One electron on the bare nuclei of C₂H₂FN (SMILES N#CCF)

The 6 nuclei of C₂H₂FN are fixed by this idealized Z-matrix, in bohr and degrees:
N1
C2 N1 2.2
C3 C2 2.75 N1 180
F4 C3 2.55 C2 110
H5 C3 2.05 C2 111 F4 120
H6 C3 2.05 C2 111 F4 −120
One nonrelativistic electron in ℝ³ has H = −½Δ − Σ Zᵢ/rᵢ in atomic units. We enclose the deepest levels of this ion, C₂H₂FN²⁹⁺.

Bounds are rounded outwards (lower ones down, upper ones up). Percentages come from the printed numbers.

Near a nucleus Z, the other 5 attract by Φ + U₁ + U₂ + …, where the multipole Uₗ has the angular mean square (Mₗrˡ)²/(2l+1), so M₁ is the field. Its 1s level should be near e = −Z²/2 − Φ. Distances are shown rounded, but all sums use them unrounded.
N1: Φ = 6/2.2 + 6/4.95 + 9/6.30 + 2×1/5.998 ≈ 5.702, so e ≈ −30.202. The fields, 1.2 from C2, 0.24 from C3, 0.23 from F4, 0.028 from H5 and 1 more, combine to M₁ = 1.75; M₂ = 0.649 and M₃ = 0.271.
C2: Φ = 7/2.2 + 6/2.75 + 9/4.34 + 2×1/3.98 ≈ 7.939, so e ≈ −25.939. The fields, 1.4 from N1, 0.79 from C3, 0.48 from F4, 0.063 from H5 and 1 more, combine to M₁ = 0.274; M₂ = 1.03 and M₃ = 0.187.
C3: Φ = 7/4.95 + 6/2.75 + 9/2.55 + 2×1/2.05 ≈ 8.101, so e ≈ −26.101. The fields, 1.4 from F4, 0.79 from C2, 0.29 from N1, 0.24 from H5 and 1 more, combine to M₁ = 1.16; M₂ = 0.415 and M₃ = 0.344.
F4: Φ = 7/6.30 + 6/4.34 + 6/2.55 + 2×1/3.74 ≈ 5.381, so e ≈ −45.881. The fields, 0.92 from C3, 0.32 from C2, 0.18 from N1, 0.071 from H5 and 1 more, combine to M₁ = 1.45; M₂ = 0.431 and M₃ = 0.146.

Cutting space into disjoint balls and their exterior, with Neumann conditions, lowers every level. For a nucleus alone in a ball of radius d, the slopes of hydrogen's regular s and p solutions at Zd give floors, in units of Z²: F (d = 1.2) has its first two levels above −0.501×81 and −0.136×81; N (d = 0.8) has its first two levels above −0.503×49 and −0.181×49; C (d = 0.9) has its first two levels above −0.504×36 and −0.183×36; H (d = 0.6) has no level under −2.557. In F4's ball the others attract by at most Σ Z/(distance − 1.2) ≈ 7/5.10 + 6/3.14 + 6/1.35 + 2×1/2.54, which rounds up to 8.6. The exterior's potential is harmonic, so it is lowest on some ball's surface. For each ball, here are that attraction, the floors under its first two levels, and the floor under the potential on its surface.
ball | others | first | second | surface
N1 | 7.8 | −32.5 | −16.7 | −16.6
C2 | 11.9 | −30.1 | −18.5 | −18.6
C3 | 12.2 | −30.4 | −18.8 | −18.9
F4 | 8.6 | −49.2 | −19.7 | −16.1
H5 (the worst H) | 10.5 | −13.1 | – | −12.2
So at most 4 levels lie under ρ = −19.7, set by F4's second level, and the ground energy is at least −49.2, against −450 for the united atom.

With that count, Temple's lower bound lies about σ²/(−19.7 − e) under the energy of a trial function with variance σ². A plain 1s has σ² ≈ M₁²/Z² + 9M₂²/2Z⁴ + 45M₃²/Z⁶. The factor 1 + Σ Uₗ(1/(lZ²) + r/((l+1)Z)), over l ≤ L, cancels those multipoles and gains about 9M₁²/4Z⁴ + 15M₂²/2Z⁶ + 525M₃²/8Z⁸.
N1: σ² ≈ 1.75²/49 + 0.649²/534 + 0.271²/2614 ≈ 0.063, and with every remainder bounded it is at most 0.064, costing 0.064/10.5 = 0.0061. Polarizing gains 0.0029 + 2.7×10⁻⁵ + 8.4×10⁻⁷, and leaves σ² ≤ 0.0013, 0.00013, 8.0×10⁻⁵ for L = 1, 2, 3.
C2: σ² ≈ 0.274²/36 + 1.03²/288 + 0.187²/1037 ≈ 0.0058, and with every remainder bounded it is at most 0.0060, costing 0.0060/6.24 = 0.00096. Polarizing gains 0.00013 + 0.00017 + 1.4×10⁻⁶, and leaves σ² ≤ 0.0039, 9.5×10⁻⁵, 4.7×10⁻⁵ for L = 1, 2, 3.
C3: σ² ≈ 1.16²/36 + 0.415²/288 + 0.344²/1037 ≈ 0.038, and with every remainder bounded it is at most 0.039, costing 0.039/6.40 = 0.0061. Polarizing gains 0.0023 + 2.8×10⁻⁵ + 4.6×10⁻⁶, and leaves σ² ≤ 0.00091, 0.00023, 7.7×10⁻⁵ for L = 1, 2, 3.
F4: σ² ≈ 1.45²/81 + 0.431²/1458 + 0.146²/11810 ≈ 0.026, and with every remainder bounded it is at most 0.026, costing 0.026/26.2 = 0.00099. Polarizing gains 0.00072 + 2.6×10⁻⁶ + 3.2×10⁻⁸, and leaves σ² ≤ 0.00017, 6.5×10⁻⁶, 4.1×10⁻⁶ for L = 1, 2, 3.

Lehmann's method treats the 4 functions together: if (H−λ)(H−ρ) is negative on the span of m of them, m levels lie between λ and ρ. Terms between sites are bounded by Cauchy–Schwarz. This and Ritz's upper bounds take 0.4 s of interval arithmetic. The table has each level's enclosure without polarization, its widths before rounding as L grows, and the best enclosure.
level | near | L=0 | widths at L=1, 2, 3 | best | width/Φ
1 | F4 | [−45.88163, −45.88063] | 6×10⁻⁶, 2×10⁻⁷, 1×10⁻⁷ | [−45.8813523, −45.8813520] | 6×10⁻⁶%
2 | N1 | [−30.2084, −30.2023] | 0.0001, 1×10⁻⁵, 7×10⁻⁶ | [−30.205234, −30.205226] | 0.0001%
3 | C3 | [−26.1071, −26.1009] | 0.0001, 4×10⁻⁵, 2×10⁻⁵ | [−26.10339, −26.10336] | 0.0004%
4 | C2 | [−25.93996, −25.93898] | 0.0006, 2×10⁻⁵, 2×10⁻⁵ | [−25.93931, −25.93928] | 0.0004%

The C levels spread over at least 0.164, from C3 up to C2. To more digits N1's e is in [−30.2023136, −30.2023135], so level 2 lies between 0.00291 and 0.00293 below it. The balls' −49.2 was 7.2% too low.